Cutting a C₁₄H₁₄ non-Kekulé diradical with one hexagon into fragments: lower bounds in the Hubbard model

The molecule is C₁₄H₁₄, with the SMILES [CH2]C=C(C=CC=C)c1cccc([CH2])c1. Its 14 carbons, numbered in that order, have one π orbital each, and the 14 bonds are 1–2–…–7, 8–9–10–11–12–13, 3–8, 8–14 and 12–14. The Hamiltonian is H = −t Σ hᵢⱼ + U Σ nᵢ↑nᵢ↓, where hᵢⱼ = Σσ (c†ᵢσ cⱼσ + h.c.) hops along a bond. Here t = 1 and U = 2, so energies are in units of t.

We bound E₀, the lowest energy of this finite lattice model with 14 π electrons, using interacting pieces of at most six atoms.

Bounds are rounded outwards (lower ones down, upper ones up), unless marked “about”. Gaps and percentages come from the printed numbers.

From above, the best determinant found, with Sᶻ = 1, gives −10.757 and a matrix-product state of bond dimension 200 gives E₀ ≤ −11.573, with a hopping energy of −16.2. For a lower bound, put xᵢ = nᵢ − 1 and qᵢ = xᵢ²/2. Since Σxᵢ = 0, the on-site terms equal 2Σqᵢ. If H is cut into pieces, E₀ is at least the sum of their lowest eigenvalues, each taken over all electron numbers N and spins S (Anderson's bound).

Start with the bonds. Each term is shared equally among those of the 14 pieces that contain it. Like pieces share a row.

piece | how many | N, S | energy ≥
−h₁₂ + 2q₁ + q₂ | 2 | 2, 0 | −1.3861
−h₂₃ + q₂ + (2/3)q₃ | 6 | 2, 0 | −1.6263
−h₃₈ + (2/3)(q₃ + q₈) | 1 | 2, 0 | −1.6943
−h₄₅ + q₄ + q₅ | 4 | 2, 0 | −1.5616
−h₁₂,₁₃ + (2/3)q₁₂ + 2q₁₃ | 1 | 2, 0 | −1.4416

So E₀ ≥ −2×1.3861 − 6×1.6263 − 1.6943 − 4×1.5616 − 1.4416 = −21.9123. The pieces' ground states disagree: ⟨q₂⟩ is 0.162 in {1, 2} but 0.199 in {2, 3} (the trial state has 0.169). Moving a little of a term to the piece where it contributes the higher energy raises the sum.

The next table tunes the shares, then adds a free-electron piece that spans the whole graph (its minimum is −Σ|one-electron levels|), and then lets overlapping pieces trade terms Sᵢ·Sⱼ, xᵢxⱼ and longer hops that cancel in the sum. A piece that lies inside a larger one is dropped. A linking piece is a bond that those rings miss, with its neighbours if that makes at most six.

pieces | how many | atoms in each | equal | tuned | free piece | trades | gap/hopping energy | seconds
bonds | 14 | 2 | −21.92 | −21.87 | −15.39 | −15.39 | 24% | 0.9
stars (an atom and its neighbours) | 11 | 3–4 | −14.09 | −12.92 | −12.90 | −12.81 | 7.6% | 0.9
connected triples | 17 | 3 | −15.19 | −14.19 | −13.45 | −13.38 | 11% | 1.5
hexagons with linking pieces | 7 | 4–6 | −13.85 | −12.55 | −12.53 | −12.19 | 3.8% | 5.4
connected sets of four | 23 | 4 | −15.41 | −12.72 | −12.71 | −12.35 | 4.8% | 8.3
bonds with all their neighbours | 11 | 4–6 | −14.27 | −12.57 | −12.56 | −12.09 | 3.2% | 7.1

For the bonds with all their neighbours, the three steps remove 63%, 0.4% and 17% of the equal shares' gap. Without the free piece, the tuned bonds do worse than simply dropping U, which gives about −17.22.

Here is a whole certificate on the hexagons with linking pieces, with the shares from the column “tuned” rounded. A piece's slack is its mean in the trial state less its bound.

piece | copies | N, S | energy ≥ | slack
−h₁₂ − 0.8h₂₃ − 0.15(h₃₄ + h₃₈) + 2(q₁ + q₂) + 0.7q₃ + 0.05q₄ | 1 | 5, 1/2 | −1.934 | 0.109
−0.05(h₂₃ + h₃₈) − 0.4h₃₄ − 0.35h₄₅ + 0.35q₃ + 1.25q₄ + 0.2q₅ | 1 | tie, 4 to 6 electrons | −0.780 | 0.115
−0.15(h₂₃ + h₃₄) − 0.8h₃₈ − 0.65h₈₉ − 0.9h₈,₁₄ + 0.8q₃ + 1.95q₈ + 0.05q₉ + 0.9q₁₄ | 1 | tie, 5 to 7 electrons | −2.310 | 0.259
−0.3h₃₄ − 0.4h₄₅ − 0.05h₅₆ + 0.15q₃ + 1.1q₄ + 0.4q₅ − 0.05q₆ | 1 | 4, 0 | −0.722 | 0.103
−0.25h₄₅ − 0.95h₅₆ − h₆₇ − 0.4q₄ + 1.4q₅ + 2.05q₆ + 2q₇ | 1 | 4, 0 | −2.091 | 0.089
−0.35h₈₉ − 0.1(h₈,₁₄ + h₁₂,₁₄) − (h₉,₁₀ + h₁₀,₁₁) − 0.3h₁₁,₁₂ + 0.05q₈ + 1.95q₉ + 2q₁₀ + 2.15q₁₁ − 0.1q₁₂ + 0.55q₁₄ | 1 | 6, 0 | −2.471 | 0.166
−0.7h₁₁,₁₂ − h₁₂,₁₃ − 0.9h₁₂,₁₄ − 0.15q₁₁ + 2.1q₁₂ + 2q₁₃ + 0.55q₁₄ | 1 | 4, 1 | −2.247 | 0.140

So E₀ ≥ −1.934 − 0.780 − 2.310 − 0.722 − 2.091 − 2.471 − 2.247 = −12.555. The slacks add up to 0.981, which is this certificate's gap up to rounding, and 26% of that lies in the piece on {2, 3, 4, 8, 9, 14}. The best entry in the table of all the cuts gives −12.09 ≤ E₀ ≤ −11.573.